Which operators carry a lower bound: 3 electrons in 3 orbitals of H₂N···Cl···NO with Cl 1.83 Å from N2 and 2.93 Å from N5

The reacting complex H₂N···Cl···NO, with Cl 1.83 Å from N2 and 2.93 Å from N5, in a straight line. Bond lengths in Å: N5–O 1.20. We keep 3 electrons in 3 localized ROHF/cc-pVDZ orbitals of the doublet, and freeze the other 38. Filled in the mean field: 1 = σ(Cl–N2). Half filled: 2 = π*(N5–O). Empty: 3 = σ*(Cl–N2).

Let a_p and b_p remove an up and a down electron from orbital p, and E_pq = a_p†a_q + b_p†b_q. Then H = Σ h_pq E_pq + ½ Σ (pq|rs) (E_pq E_rs − δ_qr E_ps) is defined by these rounded integrals, with h_pq = h_qp and (pq|rs) = (qp|rs) = (rs|pq). Any others are set to zero. That can drop small repulsion integrals, apart from their mean field, which we add to h. With that and the rounding, this H is only a model of the active space. Energies are in millihartree.
h11 = −1428, h22 = −722, h33 = −856, h12 = −2, h13 = 3, h23 = 28
(11|11) = 588, (11|22) = 142, (11|33) = 537, (22|22) = 603, (22|33) = 151, (33|33) = 546
(13|13) = 156, (23|23) = 4
(11|12) = 15, (11|13) = −30, (11|23) = −18, (22|12) = −13, (22|13) = 26, (22|23) = 30, (33|12) = 14, (33|13) = −64, (33|23) = −19
(12|13) = −8, (12|23) = −2, (13|23) = 8

E₀ is the lowest energy of this finite-basis H for 3 electrons with total spin 1/2. ⟨H⟩ is linear in the moments γ_pq = ⟨E_pq⟩ and Γ(pq|rs) = ⟨E_pq E_rs⟩ − δ_qr γ_ps, the spin-free one- and two-electron reduced density matrices (RDMs). As H is real, we can take the state to be real, with γ_pq = γ_qp and Γ(pq|rs) = Γ(rs|pq) = Γ(qp|sr). Minimizing ⟨H⟩ over all values of the moments that meet a chosen set of necessary conditions is a semidefinite program, and gives a lower bound (the variational 2-RDM method, or bootstrap).

Our operators are the excitations E_pq, the triplet excitations M_pq = √6 b_p†a_q, the singlet pairs S_pq = b_q a_p + b_p a_q, the triplet pairs T_pq = √6 a_q a_p, the hole pairs S† and T†, and c_p = √2 a_p and c†. The square roots only clear fractions. Averaging a state over all directions of its spin leaves γ and Γ unchanged, so we always do so, for trial states too. Then γ and Γ determine the averages of our operators' products. Normal ordering gives
⟨M_pq†M_rs⟩ = 3δ_pr γ_qs − Γ(qp|rs) − 2Γ(qs|rp)
⟨S_pq†S_rs⟩ = Γ(pr|qs) + Γ(ps|qr)
For holes, add 2δ_pq w_rs + 2δ_rs w_pq − δ_ps w_rq − δ_rq w_ps to each Γ(pq|rs), where w = δ − γ.

The N-representability conditions that we impose are:
- Sum rules, two for the number of electrons and one for the total spin: R = Σ γ_pp − 3, R_pq = Σ_r Γ(pq|rr) − 2γ_pq and V = Σ Γ(pq|qp) are zero.
- Box bounds: 0 ≤ γ_pp ≤ 2, 0 ≤ Γ(pp|qq) ≤ 4, and any other γ is within ±1 and Γ within ±2.
- ⟨A†A⟩ ≥ 0 for each single operator A above.
- The square O†O has ⟨O†O⟩ ≥ 0 for every real combination O of the operators in a chosen basis, so that their moment matrix ⟨A†B⟩ is positive semidefinite. It has a block for each type of operator, and the constant 1 counts as type E. Complete blocks give the P (S, T), Q (S†, T†) and G (E, M) conditions.

This H is small enough to diagonalize, so we do that first. To make a trial state, we take the main kets of the exact lowest state, and optimize and round their amplitudes. This trial state, which we don't normalize, gives an upper bound. In its kets, pq creates the singlet pair a_p†b_q† + a_q†b_p†, pp creates a_p†b_p†, and a lone p creates a_p†.
ψ = 100|11 2⟩ − 14|33 2⟩ − |13 2⟩ − |22 3⟩ + |33 1⟩
Its energy is U ≈ −2727.673, and its correlation energy, counted from its first ket, is 22. The orbitals hold 1.96, 1.00 and 0.04 electrons. By the gap we mean U minus the lower bound, and by a gain or loss a rise or fall of the lower bound. We also use E₀ to judge our progress and decide when to stop.

We start with all 43 operators in the basis. The bound is then −2727.726, and the gap is 0.053. Adding the T1 and T2 conditions as well, ⟨O†O + OO†⟩ ≥ 0 for every cubic O, would leave 0.036. The question is which of our operators the bound needs, if we let the gap grow to a limit of about 3.4. Choices are made before rounding, and ties or very near ties are broken arbitrarily. Gains, losses and computed bounds follow from the rounded gaps, so a very small gain or loss shows as zero. Moments, matrix entries, weights and other diagnostics are each rounded from unrounded values, so they can disagree in the last digits, or show as zero when small. Numbers are computed in floating point unless they are called proved. Proved bounds are rounded outwards, and the windows between them come from the printed numbers, as do percentages. By the minimizer we mean the optimal moments, taken near their analytic centre if they aren't unique.

Leaving aside the smallest blocks:
block | operators | gap without it | gap with no other block
E | 10 | 0.053 | 15.51
M | 9 | 0.461 | 13.16
S | 6 | 0.163 | 176.2
S† | 6 | 0.058 | 311
T | 3 | 0.053 | 1276
T† | 3 | 0.054 | 1102

The dual solution is a certificate: it writes ⟨H⟩ as the bound plus nonnegative terms, such as weighted squares. A term's slack is its value in ψ, so the slacks add up to the gap and show where the bound, or ψ, falls short. In a tight certificate, an operator's square can therefore have a large weight only if the operator nearly annihilates ψ. A certificate's split into squares isn't unique, so squares that we quote in different places can come from different splits.

These are some of the certificate's main squares:
weight | operator | slack
155 | S13 − 0.59 S33 − 0.12 S22 − 0.08 S11 + … | 0.003
127 | S22 + 0.16 S23 − 0.08 S33 + … | 0.002
120 | M13 − 0.32 M33 − 0.14 M31 + 0.03 M23 + … | 0.032
97 | S13† + 0.18 S22† − 0.16 S11† − 0.08 S12† + … | 0.005
65 | S22† − 0.15 S12† + 0.04 S11† + … | <0.0001
44 | S11† + 0.14 S33† + 0.05 S12† + … | 0.003
1.4 | E11 + E33 + 0.18 E13 − 2 + … | <0.0001
To see why S33 and S11 go together, note that S33|33 2⟩ = S11|11 2⟩. These kets have amplitudes −14 and 100 in ψ, so they cancel in S33 + 0.14 S11. Its square averages to 0.00039 in ψ, against 0.077 for S33 alone.
Since S23 takes an electron from the nearly empty σ*(Cl–N2), it nearly annihilates ψ, and its square averages to only 0.019 there.
Note that M13|33 2⟩ = −M31|11 2⟩. These kets have amplitudes −14 and 100 in ψ, so they cancel in M13 − 0.14 M31. Its square averages to 0.0006 in ψ, against 0.12 for M13 alone.

Losses from leaving out sum rules instead: the R_pp → 0.003; the other R_pq → 0.000; the spin rules → 0.019; all but R → 0.027.

We first remove the whole of blocks E, T, T†, c and c†, which leaves a gap of 0.054. From here we remove one operator at a time. Removing an operator is like adding an infinite ε to its diagonal entry in the moment matrix. As ε grows, the bound falls at the rate Z, the operator's diagonal entry in the certificate's Gram matrix. But Z shrinks as other operators take over, at first over the range r = −Z/(dZ/dε). So Zr is a rough guide to the loss. It is usually too low, and far too low if the others can't take over fully. One extra solve gives Z and r for every operator, from the interior-point solver's Hessian on the central path at a barrier weight of gap/200. The first time, we try every removal by solving again. After that we try the four with the least Zr, five at random, and those that lost least when last tried. We take the one that loses least, and the tables show it with a random sample of the others that we tried.

Next we remove these, with the gap after each: M12 → 0.058; S13† → 0.064.

With 19 operators left, the gap is 0.064. We try 12 removals, and show 5.
operator | Z | r | Zr | loss
M21 | 0.011 | 3.2 | 0.035 | 0.048
M22 | 0.010 | 49 | 0.49 | 0.404
S12 | 0.028 | 0.87 | 0.024 | 0.039
S13 | 108 | 0.00081 | 0.087 | 4.10
S11† | 62 | 0.0019 | 0.12 | 1.351
We remove S12, which takes a singlet pair from σ(Cl–N2) and π*(N5–O).
The new minimizer has Γ(33|33) = 0.0378 (0.0386 in ψ) and Γ(23|33) = 0.0004 (−0.0013 in ψ; coefficient −38 in ⟨H⟩, counting every term with this moment). For A = S33, B = S23, C = S11 and D = S12,
⟨A†A⟩ = 2Γ(33|33) = 0.07565
⟨A†B⟩ = 2Γ(23|33) = 0.0008, ⟨B†B⟩ = Γ(22|33) + Γ(23|32) = 0.016
⟨A†C⟩ = 2Γ(13|13) = −0.5423, ⟨B†C⟩ = 2Γ(12|13) = 0.018, ⟨C†C⟩ = 2Γ(11|11) = 3.923
⟨A†D⟩ = 2Γ(13|23) = −0.028, ⟨B†D⟩ = Γ(12|23) + Γ(13|22) = 0.009, ⟨C†D⟩ = 2Γ(11|12) = 0.003, ⟨D†D⟩ = Γ(11|22) + Γ(12|21) = 0.98
So O = A − 0.2B + 0.14C + 0.03D has ⟨O†O⟩ = −0.00087, against 0.00090 in ψ.

With 18 operators left, the gap is 0.103. We try 8 removals.
operator | Z | r | Zr | loss
M21 | 0.012 | 3.1 | 0.037 | 0.398
M22 | 0.010 | 62 | 0.62 | 0.669
M31 | 2.3 | 0.38 | 0.87 | 2.97
M32 | 0.024 | 5.7 | 0.14 | 0.354
M33 | 21 | 0.0012 | 0.025 | 0.027
S11 | 0.43 | 0.051 | 0.022 | 0.208
S33 | 27 | 0.0010 | 0.027 | 1.165
S23† | 0.034 | 0.88 | 0.030 | 0.051
We remove M33, which flips the spin in σ*(Cl–N2).
The new minimizer has γ13 = −0.012 (−0.017 in ψ; coefficient 6 in ⟨H⟩) and Γ(13|31) = −0.0005 (0.0001 in ψ; coefficient 156 in ⟨H⟩). For A = M11, B = M33, C = M13 and D = M23,
⟨A†A⟩ = 3γ11 − 3Γ(11|11) = 0.00094
⟨A†B⟩ = −Γ(11|33) − 2Γ(13|31) = 0.00029, ⟨B†B⟩ = 3γ33 − 3Γ(33|33) = 0.00129
⟨A†C⟩ = 3γ13 − 3Γ(11|13) = 0.0059, ⟨B†C⟩ = −3Γ(13|33) = −0.0059, ⟨C†C⟩ = 3γ33 − 2Γ(11|33) − Γ(13|31) = 0.114
⟨A†D⟩ = −Γ(11|23) − 2Γ(12|31) = −0.0049, ⟨B†D⟩ = −3Γ(23|33) = 0.0047, ⟨C†D⟩ = −2Γ(12|33) − Γ(13|32) = 0.005, ⟨D†D⟩ = 3γ33 − 2Γ(22|33) − Γ(23|32) = 0.071
So O = A − 0.8B − 0.1C + 0.1D has ⟨O†O⟩ = −0.00080, against 0.00053 in ψ.

With 17 operators left, the gap is 0.130. We try 11 removals, and show 8.
operator | Z | r | Zr | loss
M11 | 49 | 0.0047 | 0.23 | 146.8
M13 | 116 | 0.0066 | 0.77 | 117.8
M23 | 0.44 | 0.34 | 0.15 | 0.898
M32 | 0.029 | 6.7 | 0.19 | 0.391
S13 | 247 | 0.0018 | 0.44 | 222.3
S33 | 10 | 0.0067 | 0.067 | 195.0
S12† | 2.2 | 0.13 | 0.29 | 56.4
S22† | 64 | 0.0076 | 0.49 | 0.766
We remove M32, which moves an electron from π*(N5–O) to σ*(Cl–N2) and flips its spin.
The new minimizer has Γ(13|23) = −0.06 (−0.01 in ψ; coefficient 16 in ⟨H⟩). For A = M13, B = M31 and C = M32,
⟨A†A⟩ = 3γ33 − 2Γ(11|33) − Γ(13|31) = 0.115
⟨A†B⟩ = −3Γ(13|13) = 0.813, ⟨B†B⟩ = 3γ11 − 2Γ(11|33) − Γ(13|31) = 5.88
⟨A†C⟩ = −3Γ(13|23) = 0.19, ⟨B†C⟩ = 3γ12 − 2Γ(12|33) − Γ(13|32) = −0.04, ⟨C†C⟩ = 3γ22 − 2Γ(22|33) − Γ(23|32) = 2.96
So O = A − 0.14B − 0.07C has ⟨O†O⟩ = −0.010, against 0.011 in ψ.

With 16 operators left, the gap is 0.521. We try 9 removals, and show 7.
operator | Z | r | Zr | loss
M21 | 0.022 | 2.8 | 0.062 | 0.097
M22 | 0.010 | 5.7 | 0.057 | 0.567
S13 | 209 | 0.0034 | 0.71 | 230.1
S22 | 106 | 0.0012 | 0.13 | 95.6
S23 | 12 | 0.056 | 0.67 | 87.1
S22† | 68 | 0.019 | 1.3 | 4.65
S33† | 1.3 | 0.16 | 0.21 | 1.806
We remove M21, which moves an electron from σ(Cl–N2) to π*(N5–O) and flips its spin. That makes S11† matter more: its loss rises from 2.75 to 5.27.
The new minimizer has Γ(13|23) = −0.07 (−0.01 in ψ; coefficient 16 in ⟨H⟩) and Γ(13|32) = 0.014 (0.001 in ψ; coefficient 16 in ⟨H⟩). For A = M13, B = M23, C = M31 and D = M21,
⟨A†A⟩ = 3γ33 − 2Γ(11|33) − Γ(13|31) = 0.11472
⟨A†B⟩ = −2Γ(12|33) − Γ(13|32) = 0.0165, ⟨B†B⟩ = 3γ33 − 2Γ(22|33) − Γ(23|32) = 0.075
⟨A†C⟩ = −3Γ(13|13) = 0.8110, ⟨B†C⟩ = −3Γ(13|23) = 0.217, ⟨C†C⟩ = 3γ11 − 2Γ(11|33) − Γ(13|31) = 5.884
⟨A†D⟩ = −3Γ(12|13) = −0.057, ⟨B†D⟩ = 3γ13 − Γ(12|23) − 2Γ(13|22) = −0.037, ⟨C†D⟩ = −2Γ(11|23) − Γ(12|31) = −0.01, ⟨D†D⟩ = 3γ11 − 2Γ(11|22) − Γ(12|21) = 2.93
So O = A + 0.2B − 0.15C + 0.02D has ⟨O†O⟩ = −0.0010, against 0.0033 in ψ.

With 15 operators left, the gap is 0.618. We try 11 removals, and show 7.
operator | Z | r | Zr | loss
M22 | 0.017 | 6.6 | 0.11 | 0.698
S11 | 0.24 | 0.34 | 0.082 | 1.683
S11† | 102 | 0.0065 | 0.66 | 5.27
S12† | 6.3 | 0.20 | 1.3 | 116.1
S22† | 67 | 0.020 | 1.3 | 4.58
S23† | 0.16 | 3.9 | 0.62 | 2.45
S33† | 1.9 | 0.30 | 0.57 | 2.200
We remove M22, which flips the spin in π*(N5–O).
The new minimizer has Γ(12|23) = 0.18 (0.01 in ψ; coefficient −4 in ⟨H⟩). For A = M13, B = M31 and C = M22,
⟨A†A⟩ = 3γ33 − 2Γ(11|33) − Γ(13|31) = 0.118
⟨A†B⟩ = −3Γ(13|13) = 0.82, ⟨B†B⟩ = 3γ11 − 2Γ(11|33) − Γ(13|31) = 5.88
⟨A†C⟩ = −2Γ(12|23) − Γ(13|22) = −0.35, ⟨B†C⟩ = −2Γ(12|23) − Γ(13|22) = −0.35, ⟨C†C⟩ = 3γ22 − 3Γ(22|22) = 3.00
So O = A − 0.13B + 0.1C has ⟨O†O⟩ = −0.027, against 0.031 in ψ.

Every removal that we try now would take the gap past our limit, so we stop. A check of all the removals shows that the cheapest, of S11, would raise it to 3.66. We end with these 14 operators, for which the bound is −2728.989 and the gap is 1.316:
Block M: M11, M13, M23, M31
Block S: all but S12
Block S†: all but S13†

Losses don't add. Two operators that can stand in for each other lose more together than the sum, and two that need each other lose less. We try a random 40 of the 69 pairs that share an orbital or a block. These are the three that lose most relative to the sum, the two that lose least, and three more at random:
A | B | without A | without B | without both
M31 | S33 | 2.64 | 376 | 380
M31 | S11† | 2.64 | 5.21 | 23.06
M31 | S33† | 2.64 | 2.81 | 46.3
S13 | S33 | 379 | 376 | 387
S23 | S22† | 87.0 | 5.27 | 216.8
S11† | S22† | 5.21 | 5.27 | 120.8
S11† | S33† | 5.21 | 2.81 | 5.69
S23† | S33† | 9.59 | 2.81 | 11.66

For comparison, a greedy search upwards from an empty basis picks these, with the gap after each: S11, S13, S23 and S33 → 530; S22 → 338; S12 → 176.2; S11† and S13† → 61.4; S12† and S22† → 10.00; S33† → 2.611; S23† → 0.578; T13 and T23 → 0.494.

For a proof in whole numbers, we take the conditions that we chose, and leave out operators or split blocks wherever that loses little. We then search for whole numbers near their sum-of-squares certificate for 10⟨H⟩, by lattice reduction and simulated annealing. Each Gram matrix Z below is given by its lower triangle. It is positive semidefinite, since in Gaussian elimination every pivot is positive, and so Σ Z_AB ⟨A†B⟩ ≥ 0.

M13: 1087
M11: 190 374
M23: 178 40 30
M31: −158 −30 −26 23
Pivots: 1087, 341, 0.62, 0.01

S13: 2846
S22: −10 865
S23: 258 214 241
S33: −460 20 −19 184
S11: −50 0 −4 23 3
Pivots: 2846, 865, 164, 107, 0.06

S11†: 906
S22†: 0 552
S12†: −44 −184 176
S33†: 130 −10 1 19
S23†: −36 6 −20 −6 5
Pivots: 906, 552, 113, 0.02, 0.008

Sum rules: −7007 R + 2332 R11 + 476 R12 + 560 R13 − 1088 R22 − 280 R23 + 2412 R33 − 88 V
Subtract the averages of all these from 10⟨H⟩. For example, these coefficients of 10⟨H⟩ split as follows:
γ13: 60 = 1140 (M) + 40 (S†) − 1120 (sum rules)
Γ(11|13): −600 = −960 (M) − 200 (S) + 560 (sum rules)
Γ(12|13): −160 = −16 (S) − 144 (S†)
Γ(12|33): 280 = −712 (M) + 516 (S) + 476 (sum rules)
Γ(13|13): 1560 = 948 (M) + 92 (S) + 520 (S†)
Γ(13|22): 520 = −40 (S†) + 560 (sum rules)
Γ(13|23): 160 = 156 (M) + 4 (S†)
Γ(13|33): −1280 = −1840 (S) + 560 (sum rules)
Γ(22|23): 600 = 856 (S) + 24 (S†) − 280 (sum rules)
Γ(23|32): 40 = −30 (M) + 241 (S) + 5 (S†) − 176 (sum rules)
The remainder is −27291 + γ33 + 1357Γ(22|22), which by the box bounds is at least −27291.
So E₀ ≥ −27291/10. The computed bound was −2728.989, so this shorter proof gives up 0.111.

With the trial state, we have proved −2729.100 ≤ E₀ ≤ −2727.672, a window of 1.428, or 6.5% of ψ's correlation energy. Our earlier diagonalization gave E₀ ≈ −2727.709, so the lower bound is off by 1.391 and the upper by 0.037.